Magnetization curves of an Ising model on the stuffed honeycomb lattice, with J₁, J₁′, J₂ and J₃

The infinite stuffed honeycomb lattice consists of the integer points (x, y), of type A where x − y is divisible by 3 and B elsewhere, with metric R² = x² + xy + y². Each site has a spin σ = ±1, and H = Σ J σᵢσⱼ, counting each pair once, with couplings labelled by symmetry class.

class | R² | example | pairs per site
1 | 1 | (0,0) to (1,0), A–B | 2
1′ | 1 | (1,0) to (0,1), B–B | 1
2 | 3 | (2,0) to (0,1), B–B | 2
3 | 4 | (0,0) to (2,0), A–B | 2

Bound the least energy per site E₀ at each magnetization M from 0 to 1, for (J₁, J₁′, J₂, J₃) = (10, 9, −2, 2), (12, 2, 5, −4), (3, 2, 2, 1), (12, 10, 3, 1) and (10, 8, 5, 1).

With spatial averages M = ⟨σ⟩ and C = ⟨σᵢσⱼ⟩, the energy per site is E = 2J₁C₁ + J₁′C₁′ + 2J₂C₂ + 2J₃C₃. An inequality that holds in every state of a small cluster can be averaged over all the cluster's symmetry images. That makes it a linear constraint on these moments in any configuration, periodic or not. Below, a, b, c, … are the values on a cluster's sites, in order, and brackets give the classes of their pairs. Coexisting domains of two structures attain the chord between their points (M, E). Kanamori's method proves a chord to be E₀ by writing E minus the chord as a sum of nonnegative terms. Overall M = (M_A + 2M_B)/3.

For (10, 9, −2, 2), E = 20C₁ + 9C₁′ − 4C₂ + 4C₃. A search of periodic cells suggests these structures, with moments (M_A, M_B, C₁, C₁′, C₂, C₃):
I: σ = +1 on type A and σ = −1 on type B; (1, −1, −1, 1, 1, −1); M = −1/3, E = −19
II: σ = −1 on type A and σ = +1 on type B; (−1, 1, −1, 1, 1, −1); M = 1/3, E = −19
III: σ = +1 everywhere; (1, 1, 1, 1, 1, 1); M = 1, E = 29

On the equilateral triangle a (0,0), b (1,0), c (0,1) [types ABB; ab, ac in class 1; bc in 1′], ⟨(a+b+c)²⟩ = 3 + 4C₁ + 2C₁′ ≥ 1, as the sum is odd, so L₁ = 1 + 2C₁ + C₁′ ≥ 0.
Chord I–II is exact, as E + 19 = 9L₁ + 2(1 + C₁) + 4(1 − C₂) + 4(1 + C₃) ≥ 0.
On (0,0), (2,0) [types AB; in class 3], L₂ = ⟨(1−a)(1−b)⟩ = 1 − M_A − M_B + C₃ ≥ 0.
On (0,0), (1,0) [types AB; in class 1], L₃ = ⟨(1−a)(1−b)⟩ = 1 − M_A − M_B + C₁ ≥ 0.
On (1,0), (0,1) [types BB; in class 1′], L₄ = ⟨(1−a)(1−b)⟩ = 1 − 2M_B + C₁′ ≥ 0.
Chord II–III is exact, as E − (72M − 43) = 4L₂ + 20L₃ + 9L₄ + 6(1 − M_B) + 4(1 − C₂) ≥ 0.

So in a field, with energy E − hM, M = 1/3 for 0 < h < 72 and M = 1 for h > 72. A linear program at fixed M also bounds E₀, starting from the range that the one-site moments leave each term alone (Fréchet's inequalities). At the M of II these already give E₀ ≥ −19, which it attains. The L add nothing there.

For (12, 2, 5, −4), E = 24C₁ + 2C₁′ + 10C₂ − 8C₃. The candidates are:
IV: σ = −1 only where x + y ≡ 0 mod 2 (6-site cell); (0, 0, −1/3, −1/3, −1/3, 1); M = 0, E = −20
V: σ = −1 only at (0,0), (2,0), (0,2), with periods (2,2), (−2,4) (12-site 2×2 cell); (1/2, 1/2, 0, 0, 0, 1); M = 1/2, E = −8
III: M = 1, E = 28

On the sites of L₂, L₅ = ⟨(1−a)(1+b)⟩ = 1 − M_A + M_B − C₃ ≥ 0.
On the straight row a (0,0), b (1,0), c (2,0) [types ABB; ab in 1; bc in 1′; ac in 3], (a+b−c)² ≥ 1 gives L₆ = 1 + C₁ − C₁′ − C₃ ≥ 0.
On the centred triangle a (1,−1), b (−1,0), c (0,0), d (0,1) [types BBAB; ac, bc, cd in 1; ab, ad, bd in 2], ⟨(a+b+c+d−1)²⟩ = 5 − 2M_A − 6M_B + 6C₁ + 6C₂ ≥ 1, so L₇ = 2 − M_A − 3M_B + 3C₁ + 3C₂ ≥ 0.
On the rhombus a (0,0), b (1,0), c (−1,1), d (0,1) [types ABBB; ab, ac, ad in 1; bd, cd in 1′; bc in 2], ⟨(a+b+c+d−1)²⟩ = 5 − 2M_A − 6M_B + 6C₁ + 4C₁′ + 2C₂ ≥ 1, so L₈ = 2 − M_A − 3M_B + 3C₁ + 2C₁′ + C₂ ≥ 0.
Chord IV–V is exact, as E − (24M − 20) = 2L₅ + 6L₆ + 2L₇ + 4L₈ ≥ 0.
On (2,0), (0,1) [types BB; in class 2], L₉ = ⟨(1−a)(1−b)⟩ = 1 − 2M_B + C₂ ≥ 0.
Chord V–III is exact, as E − (72M − 44) = 24L₃ + 2L₄ + 10L₉ + 8(1 − C₃) ≥ 0.
So M = 0 for 0 < h < 24, M = 1/2 for 24 < h < 72 and M = 1 for h > 72. At M = 0 the linear program's bound, with Fréchet's inequalities always kept, drops from −20 to −80/3 without L₆ and −24 without L₇. No other single L matters there.

For (3, 2, 2, 1), E = 6C₁ + 2C₁′ + 4C₂ + 2C₃. The candidates are:
VI: σ = −1 only at (1,0), (0,1), (2,1), (3,1), (1,2), (1,3), with periods (2,2), (−2,4) (12-site 2×2 cell); (1, −1/2, −1/2, 0, 0, −1/2); M = 0, E = −4
VII: σ = −1 only at (1,0), (2,0), (0,1), (0,2), with periods (3,0), (0,3) (9-site √3×√3 cell); (1, −1/3, −1/3, 1/9, −1/3, −1/3); M = 1/9, E = −34/9
II: M = 1/3, E = −2
VIII: σ = −1 only at (1,0), (0,1), with periods (3,0), (0,3) (9-site √3×√3 cell); (1, 1/3, 1/3, 1/9, −1/3, 1/3); M = 5/9, E = 14/9
IX: σ = −1 only at (0,1), (2,1), with periods (2,2), (−2,4) (12-site 2×2 cell); (1, 1/2, 1/2, 0, 0, 1/2); M = 2/3, E = 4
III: M = 1, E = 14

On (0,0), (2,0), (0,1) [types ABB; ac in 1; bc in 2; ab in 3], (a+b+c)² ≥ 1 gives L₁₀ = 1 + C₁ + C₂ + C₃ ≥ 0.
On (−1,0), (0,0), (0,1) [types BAB; ab, bc in 1; ac in 2], (a+b+c)² ≥ 1 gives L₁₁ = 1 + 2C₁ + C₂ ≥ 0.
On a (1,−1), b (0,0), c (1,0), d (2,0), e (0,1) [types BABBB; ab, bc, be in 1; ac, cd, ce in 1′; ad, ae, de in 2; bd in 3], ⟨(a+b+c+d+e)²⟩ = 5 + 6C₁ + 6C₁′ + 6C₂ + 2C₃ ≥ 1, so L₁₂ = 2 + 3C₁ + 3C₁′ + 3C₂ + C₃ ≥ 0.
On the sites of L₁₂, ⟨(a+2b+c+d+e−1)²⟩ = 9 − 4M_A − 8M_B + 12C₁ + 6C₁′ + 6C₂ + 4C₃ ≥ 1, so L₁₃ = 4 − 2M_A − 4M_B + 6C₁ + 3C₁′ + 3C₂ + 2C₃ ≥ 0.
Chord VI–VII is exact, as E − (2M − 4) = L₁₀ + L₁₁ + (1/3)L₁₂ + (1/3)L₁₃ ≥ 0.
Chord VII–II is exact, as E − (8M − 14/3) = (2/3)L₂ + (2/3)L₇ + (2/3)L₁₃ ≥ 0.
On the sites of L₁₂, ⟨(a+b+c+d+e−2)²⟩ = 9 − 4M_A − 16M_B + 6C₁ + 6C₁′ + 6C₂ + 2C₃ ≥ 1, so L₁₄ = 4 − 2M_A − 8M_B + 3C₁ + 3C₁′ + 3C₂ + C₃ ≥ 0.
Chord II–VIII is exact, as E − (16M − 22/3) = (4/3)L₂ + 2L₃ + (2/3)L₇ + (2/3)L₁₄ ≥ 0.
Chord VIII–IX is exact, as E − (22M − 32/3) = (4/3)L₂ + 4L₃ + 2L₉ + (2/3)L₁₄ + (2/3)(1 − M_A) ≥ 0.
Chord IX–III is exact, as E − (30M − 16) = 2L₂ + 6L₃ + 2L₄ + 4L₉ + 2(1 − M_A) ≥ 0.
So M = 0 for 0 < h < 2, M = 1/9 for 2 < h < 8, M = 1/3 for 8 < h < 16, M = 5/9 for 16 < h < 22, M = 2/3 for 22 < h < 30 and M = 1 for h > 30. At M = 0 the linear program's bound drops from −4 to −14/3 without L₁₀, −22/5 without L₁₁ and −13/3 without L₁₂. No other single L matters there.

For (12, 10, 3, 1), E = 24C₁ + 10C₁′ + 6C₂ + 2C₃. The candidates are:
VI: M = 0, E = −13
II: M = 1/3, E = −10
IX: M = 2/3, E = 13
III: M = 1, E = 42

On a (1,−1), b (0,0), c (1,0), d (2,0), e (0,1), f (1,1) [types BABBBA], add these lines, whose means follow the arrows:
  −2(b + f) → −4M_A
  −2(a + c + d + e) → −8M_B
  3(ab + df) + 2(bc + be + cf + ef) → 14C₁
  2(ac + cd + ce) → 6C₁′
  2(ad + ae + de) → 6C₂
  af + bd → 2C₃
Over 2⁶ states the least sum is −8, so L₁₅ = 4 − 2M_A − 4M_B + 7C₁ + 3C₁′ + 3C₂ + C₃ ≥ 0.
Chord VI–II is exact, as E − (9M − 13) = (11/2)L₁ + (3/2)L₁₁ + (1/2)L₁₃ + L₁₅ ≥ 0.
Chord II–IX is exact, as E − (69M − 33) = (1/2)L₂ + (39/2)L₃ + (11/2)L₄ + (3/2)L₉ + (3/2)L₁₄ ≥ 0.
Chord IX–III is exact, as E − (87M − 45) = 2L₂ + 24L₃ + 10L₄ + 6L₉ + 3(1 − M_A) ≥ 0.
So M = 0 for 0 < h < 9, M = 1/3 for 9 < h < 69, M = 2/3 for 69 < h < 87 and M = 1 for h > 87.

For (10, 8, 5, 1), E = 20C₁ + 8C₁′ + 10C₂ + 2C₃. The candidates are:
VI: M = 0, E = −11
VII: M = 1/9, E = −88/9
X: σ = −1 only where x − y ≡ 1, 5 mod 6 (6-site cell); (1, 0, 0, −1/3, −1/3, 0); M = 1/3, E = −6
V: M = 1/2, E = 2
VIII: M = 5/9, E = 44/9
IX: M = 2/3, E = 11
III: M = 1, E = 40

On a (1,−1), b (2,−1), c (0,0), d (1,0), e (2,0), f (−1,1), g (0,1), k (1,1), l (−1,2), m (0,2) [types BAABBBBAAB], add:
  −2(b + c + k + l) → −8M_A
  −2(a + e + f + m) − 4(d + g) → −16M_B
  4(cd + cg + dk + gk) + 2(ab + ac + bd + be + cf + ek + fl + gl + km + lm) → 36C₁
  6dg + 3(ad + de + fg + gm) → 18C₁′
  3(ae + ag + df + dm + eg + fm) → 18C₂
  ak + ce + cm + fk → 4C₃
Over 2¹⁰ states the least sum is −20, so L₁₆ = 10 − 4M_A − 8M_B + 18C₁ + 9C₁′ + 9C₂ + 2C₃ ≥ 0.
Chord VI–VII is exact, as E − (11M − 11) = 2L₁₁ + (1/6)L₁₃ + (5/6)L₁₆ ≥ 0.
On the centred hexagon a (1,−1), b (2,−1), c (0,0), d (1,0), e (2,0), f (0,1), g (1,1) [types BAABBBA], add:
  −(b + c + g) → −3M_A
  −(a + e + f) − 2d → −5M_B
  ab + ac + bd + be + cd + cf + dg + eg + fg → 9C₁
  ad + de + df → 3C₁′
  ae + af + ef → 3C₂
Over 2⁷ states the least sum is −5, so L₁₇ = 5 − 3M_A − 5M_B + 9C₁ + 3C₁′ + 3C₂ ≥ 0.
Chord VII–X is exact, as E − (17M − 35/3) = (2/3)L₇ + (1/2)L₁₃ + (1/2)L₁₆ + (2/3)L₁₇ ≥ 0.
Chord X–V is exact, as E − (48M − 22) = (19/2)L₃ + (1/2)L₅ + (3/4)L₇ + (1/4)L₈ + (5/2)L₁₄ ≥ 0.
Chord V–VIII is exact, as E − (52M − 24) = 11L₃ + (2/3)L₅ + (1/3)L₇ + L₉ + (8/3)L₁₄ ≥ 0.
Chord VIII–IX is exact, as E − (55M − 77/3) = 12L₃ + (2/3)L₅ + 2L₉ + (8/3)L₁₄ + (1/3)(1 − M_A) ≥ 0.
Chord IX–III is exact, as E − (87M − 47) = 2L₂ + 20L₃ + 8L₄ + 10L₉ + 7(1 − M_A) ≥ 0.
So M = 0 for 0 < h < 11, M = 1/9 for 11 < h < 17, M = 1/3 for 17 < h < 48, M = 1/2 for 48 < h < 52, M = 5/9 for 52 < h < 55, M = 2/3 for 55 < h < 87 and M = 1 for h > 87. At M = 0 the linear program's bound drops from −11 to −242/21 without L₁₁. No other single L matters there.

The searches whose results were kept took 0.7 s.